Ising model on the two-sublattice honeycomb lattice, with J₁, J₂ and h

The infinite two-sublattice honeycomb lattice consists of the integer points (x, y) with x − y ≡ 1 (type A) or 2 (type B) mod 3, with metric R² = x² + xy + y². Each site has a spin σ = ±1, and H = Σ J σᵢσⱼ − Σ h σᵢ, counting each pair once, with couplings labelled by symmetry class.

class | R² | example | pairs per site
1 | 1 | (1,0) to (0,1), A–B | 3/2
2 | 3 | (1,0) to (0,2), A–A | 3/2

Bound the ground-state energy per site, E₀, for (J₁, J₂, h) = (3, 2, 10), (2, 1, 1) and (−5, 1, 1).

With spatial averages M = ⟨σ⟩ and C = ⟨σᵢσⱼ⟩, the energy per site is E = (3/2)J₁C₁ + (3/2)J₂C₂ − (1/2)hM_A − (1/2)hM_B. An inequality that holds in every state of a small cluster can be averaged over all the cluster's symmetry images. That makes it a linear constraint on these moments in any configuration, periodic or not. Below, a, b, c, … are the values on a cluster's sites, in order, and brackets give the classes of their pairs. Each step adds a constraint that the last optimum violates, and minimizes E again. The steps were picked from a wider search, with the final certificate known.

For (3, 2, 10), E = −5M_A − 5M_B + (9/2)C₁ + 3C₂. Term by term, E ≥ −35/2 at the moments (M_A, M_B, C₁, C₂) = (1, 1, −1, −1).
On the pair a (1,0), b (0,1) [types AB; in class 1], L₁ = ⟨(1−a)(1−b)⟩ = 1 − M_A − M_B + C₁ ≥ 0. It was −2 at the last optimum; now linear programming gives E ≥ −17/2 at (1, 1, 1, −1).
On (1,0), (0,2) [types AA; in class 2], L₂ = ⟨(1−a)(1−b)⟩ = 1 − 2M_A + C₂ ≥ 0. It was −2; now E ≥ −8 at (0, 1, 0, −1).
On the equilateral triangle a (1,0), b (−1,1), c (0,2) [types AAA; all pairs in class 2], ⟨(a+b+c)²⟩ = 3 + 6C₂ ≥ 1, as the sum is odd, so L₃ = 1 + 3C₂ ≥ 0. It was −2; now E ≥ −37/6 at (1/3, 1, 1/3, −1/3).
The certificate is E + 37/6 = (9/2)L₁ + (1/4)L₂ + (11/12)L₃ + (1/2)(1 − M_B), in which no term is negative. From above, a search of periodic cells suggests σ = −1 only at (1,0), with periods (3,0), (0,3) (6-site √3×√3 cell). Per cell 3 of 9 and 6 of 9 pairs are antiparallel, which matches the optimum, so E₀ = −37/6.
Relative to the ordering energy (a uniformly random configuration’s energy minus this one’s), 37/6, the gap went 184%, 38%, 30%, 0, and dropping one constraint reopens it to 97% (L₁), 5.4% (L₂) or 30% (L₃). As M_A = 1/3 − (1/2)L₂ + (1/6)L₃, any configuration within ε of E₀ has 1/3 − 2ε ≤ M_A ≤ 1/3 + (2/11)ε.

For (2, 1, 1), E = −(1/2)M_A − (1/2)M_B + 3C₁ + (3/2)C₂. With L₁ to L₃, E ≥ −7/2 at (1/3, −1/3, −1, −1/3).
On (1,0), (0,1), (0,2) [types ABA; ab, bc in class 1; ac in 2], (a+b+c)² ≥ 1 gives L₄ = 1 + 2C₁ + C₂ ≥ 0. It was −4/3; now E ≥ −11/6 at (1/3, 1/3, −1/3, −1/3).
The certificate is E + 11/6 = (1/2)L₁ + (1/12)L₃ + (5/4)L₄. Take σ = −1 only at (1,0), (0,2), with periods (3,0), (0,3) (6-site √3×√3 cell). Per cell 6 of 9 and 6 of 9 pairs are antiparallel, and the moments are (−1/3, 1, −1/3, −1/3), so E₀ = −11/6.
Relative to the ordering energy, 11/6, the gap went 91%, 0, and dropping one constraint reopens it to 36% (L₁), 9.1% (L₃) or 91% (L₄). The simpler choice of σ = +1 on type A and σ = −1 on type B has moments (1, −1, −1, 1), so the certificate's nonzero term is L₃ = 4, and it lies (1/12)·4 = 1/3 above the lower bound.

For (−5, 1, 1), E = −(1/2)M_A − (1/2)M_B − (15/2)C₁ + (3/2)C₂. With L₁ to L₄, E ≥ −26/3 at (1/3, 1, 1, −1/3).
On the sites of L₁, L₅ = ⟨(1+a)(1−b)⟩ = 1 + M_A − M_B − C₁ ≥ 0. It was −2/3; now E ≥ −25/3 at (1/3, 1/3, 1, −1/3).
On the sites of L₄, (a−b+c)² ≥ 1 gives L₆ = 1 − 2C₁ + C₂ ≥ 0. It was −4/3; now E ≥ −7 at (1, 1, 1, 1).
The certificate is E + 7 = (1/4)L₂ + (5/4)L₆ + (1/2)(1 − M_B) + 5(1 − C₁). Take σ = +1 everywhere. Per cell 0 of 3 and 0 of 3 pairs are antiparallel, which matches the optimum, so E₀ = −7.
Relative to the ordering energy, 7, the gap went 24%, 19%, 0, and dropping one constraint reopens it to 19% (L₆). Dropping just L₂ costs nothing. For general couplings the multipliers are h/4 on L₂, (6J₂ − h)/4 on L₆, h/2 on (1 − M_B) and (h − 3J₁ − 6J₂)/2 on (1 − C₁). Varying J₂ alone, the proof holds for 1/6 ≤ J₂ ≤ 8/3. Above 8/3 the structure is beaten by σ = −1 only at (1,0), with periods (3,0), (0,3) (6-site √3×√3 cell), with moments (1/3, 1, 1/3, −1/3).

The searches whose results were kept took 0.5 s.